A nuclear rotor with a frozen quasiparticle at spin 21/2: bounds from sums of squares

A rigid core with rotational constants a_k = 2, 5, 3 carries a fixed angular momentum j = (0, 0, 9/2). Its energy is Σ a_k (S_k − j_k)², less the constant 60.75. On the 22 states of S = 21/2, with [S_x, S_y] = iS_z,
H = 2 S_x² + 5 S_y² + 3 S_z² − 27 S_z.
Bound the lowest eigenvalue E.

Bounds are rounded outwards (lower ones down, upper ones up). Gaps and percentages come from the printed numbers, unless stated otherwise.

A coherent state along the unit vector n has ⟨S_x²⟩ = 105 n_x² + 5.25, so ⟨H⟩ = 210 n_x² + 525 n_y² + 315 n_z² − 283.5 n_z + 52.5. At n = (0, 0, 1), E ≤ 84.00. At the unrounded minimum the curvatures of ⟨H⟩/S are 7.000 and 67.00, so harmonic fluctuations would lower its 84.000 by (√67.00 − √7.000)²/4, to 76.328 (uncertified). With m the projection on the unrounded best n, the states m = 19/2 and 17/2 lie 37.0 and 73.0 above m = 21/2, and |⟨21/2|H|17/2⟩| ≈ 21.7. Mixing m ≥ 17/2 gives E ≤ 78.018, m ≥ 13/2 gives E ≤ 76.712, m ≥ 5/2 gives E ≤ 76.404 and m ≥ −11/2 gives E ≤ 76.400.

Berezin–Lieb. H is an integral over coherent-state projectors, which resolve the identity, of a function found by S_x → 11.5 n_x and S_x² → 11.5·12 n_x² − 5.75. So E is at least that function's minimum on the sphere. The function is 276 n_x² + 690 n_y² + 414 n_z² − 310.5 n_z − 57.5. Adding −258.06 (n² − 1) and completing squares, E ≥ −57.5 + 258.06 − 155.25²/155.94 ≥ 45.99.

Real squares. Adding −1.77 times the Casimir S_x² + S_y² + S_z² = 120.75 gives H − 213.7275 = 0.23 S_x² + 3.23 S_y² + 1.23 S_z² − 27 S_z. Completing each square, E ≥ 213.7275 − 13.5²/1.23 ≥ 65.55. Equality would need the sharp values S_x = 0, S_y = 0 and S_z ≈ 11.0, against ΔS_x ΔS_y ≥ |⟨S_z⟩|/2 ≈ 5.5.

Complex squares are positive too, and bring in the commutators:
A = 0.29 S_x + 0.97 iS_y, A†A = 0.0841 S_x² + 0.9409 S_y² − 0.2813 S_z,
B = 1.29 S_z − 13.015, B†B = 1.6641 S_z² − 33.5787 S_z + 169.390225.
With −1.71 times the Casimir,
H − 206.4825 = 0.29 S_x² + 3.29 S_y² + 1.29 S_z² − 27 S_z = A†A/0.29 + B†B/1.29 + r S_y² − 13.015²/1.29,
where r = 3.29 − 0.97²/0.29 ≈ 0.046 > 0. So E ≥ 206.4825 − 13.015²/1.29 ≥ 75.17.

Diagonalization gives E ≤ 76.39907, which is about 7.60 below the best coherent state's 84.000. Gaps are shares of that 7.60. The ground state's unrounded moments give ⟨A†A/0.29⟩ ≈ 0.24, ⟨B†B/1.29⟩ ≈ 0.90 and ⟨r S_y²⟩ ≈ 0.085. The harmonic estimate is too low by 0.94%. The best sums of squares of polynomials of degree d in the spin give these bounds, beside the (uncertified) moments of their dual solutions. Each row has its own certificate, which isn't printed, so d = 1 can beat the rounded squares above.
d | operators | E ≥ | gap | ⟨S_x²⟩ | ⟨S_y²⟩ | ⟨S_z²⟩ | ⟨S_z⟩ | time
1 | 4 | 75.24130 | 15% | 17.09 | 1.49 | 102.17 | 10.11 | 30 ms
2 | 9 | 76.39866 | 0.0054% | 13.97 | 1.88 | 104.90 | 10.21 | 60 ms
exact | – | 76.39906 | – | 13.97 | 1.88 | 104.90 | 10.21 | –

For other spins, with the linear terms multiplied by S/10.5, the energy, that scale and each method's gap are below. The row S = 21/2 uses the figures above, and the others unrounded ones.
S | E ≤ | scale | Berezin–Lieb | real squares | d = 1 | d = 2
5/2 | 10.02 | 1.42 | 604% | 196% | 57% | 0.017%
5 | 24.93 | 3.29 | 459% | 163% | 30% | ≤0.01%
21/2 | 76.40 | 7.60 | 400% | 143% | 15% | 0.0054%
21 | 246.47 | 16.0 | 371% | 132% | 8.1% | ≤0.01%
42 | 869.91 | 33.1 | 355% | 126% | 4.2% | ≤0.01%